Bound states of a waveguide junction with three leads

· · A · B · ↑
· C D E F G H
← I J · K L ·
· · · · · ↓ ·

The lettered columns are 1, 2, 1, 2, 2 and 2 wide, and the rows, from the top, 2, 1 and 1 high. Each arrow continues its row or column to infinity. With hard walls, bound the eigenvalues λₙ of −∇² below the continuum.

Bounds are rounded outwards (lower ones down, upper ones up). Gaps and binding energies come from the printed numbers.

The leads are 1 and 2 wide, so the continuum's edge is π²/4 = 2.467401. Hersch's method gives each shared border its own number p, and adds p∫ψ² over that border to the energy on one side and −p∫ψ² on the other, which changes nothing in total. Each piece then separates into intervals with these Robin coefficients at their ends (∞ at walls), and λ₁ is at least the lowest piece's level. The table gives each interval's two coefficients and its ground state, with rounded constants and coordinates measured within the piece, and adds up the exact levels, each rounded down.

piece | x ends: ground state | y ends: ground state | level ≥
A | (∞, ∞): sin(πx/2) | (−0.86, ∞): sinh(0.790(2−y)) | 2.467 − 0.625 = 1.842
B | (∞, ∞): sin(πx/2) | (−0.86, ∞): sinh(0.790(2−y)) | 2.467 − 0.625 = 1.842
C | (∞, −1.17): sinh(0.726x) | (−0.05, ∞): sin(1.54(1−y)) | −0.528 + 2.366 = 1.838
D | (1.17, 0.08): sin(0.610x + 0.48) | (0.82, 0.86): cos(1.21y − 0.59) | 0.372 + 1.468 = 1.840
E | (−0.08, −2.81): cosh(2.83x − 0.028) | (∞, ∞): sin(πy) | −8.014 + 9.869 = 1.855
F | (2.81, 0.5): sin(0.889x + 0.31) | (0.35, 0.86): cos(1.03y − 0.33) | 0.789 + 1.053 = 1.842
G | (−0.5, 1.41): sinh(0.397(2−x) + 0.29) | (−0.22, ∞): sin(1.42(1−y)) | −0.158 + 2.007 = 1.849
H | (−1.41, ∞): sinh(1.40(2−x)) | (∞, 0.79): sin(1.95y) | −1.959 + 3.821 = 1.862
I | (2.83, −1.03): sinh(0.842x + 0.31) | (∞, 0.05): sin(1.60y) | −0.709 + 2.566 = 1.857
J | (1.03, ∞): sin(1.15(2−x)) | (∞, −0.82): sin(0.722y) | 1.323 + 0.520 = 1.843
K | (∞, −0.41): sin(0.361x) | (∞, −0.35): sin(1.31y) | 0.130 + 1.715 = 1.845
L | (0.41, ∞): sin(0.983(2−x)) | (0.79, 0.22): cos(0.934y − 0.70) | 0.966 + 0.871 = 1.837

The lead at I, with p = −2.83, has π² − 2.83² ≥ 1.860 and the leads at H and L, with p = −0.79, have π²/4 − 0.79² ≥ 1.843. So λ₁ ≥ 1.837.

Cutting off a lead 1.5 widths down with a Robin wall of coefficient κ leaves a tail that costs at least its threshold minus κ². So λₙ is at least the smaller of that and the cut region's n-th level, which finite elements bound by Lehmann–Goerisch. The same functions, with tails that decay at the rate κ, give upper bounds. Binding is the edge minus the upper bound.

n | widest lead's κ | lower | upper | binding/edge | gap/binding
1 | 0.6201 | 2.08252 | 2.08265 | 15.6% | 0.034%
2 | 0.2712 | 2.39367 | 2.39381 | 2.98% | 0.19%

Neumann cuts at the arrows' tails (Robin ones in narrower leads) leave level 3 at or above 2.834, so exactly two levels lie below the edge. The maps give the trial probabilities in percent (uncertified), with the sign of ψ, or ± where both signs matter.

n = 1, with 11% in the leads:
 · <1  ·  9  ·  ·
<1 <1 <1 29 13 <1
<1 <1  · 14 24  ·

n = 2, with under 1% in the leads:
  · +24   ·  <1   ·   ·
 +4 +51  <1  <1  <1  <1
 +3 +18   ·  <1  <1   ·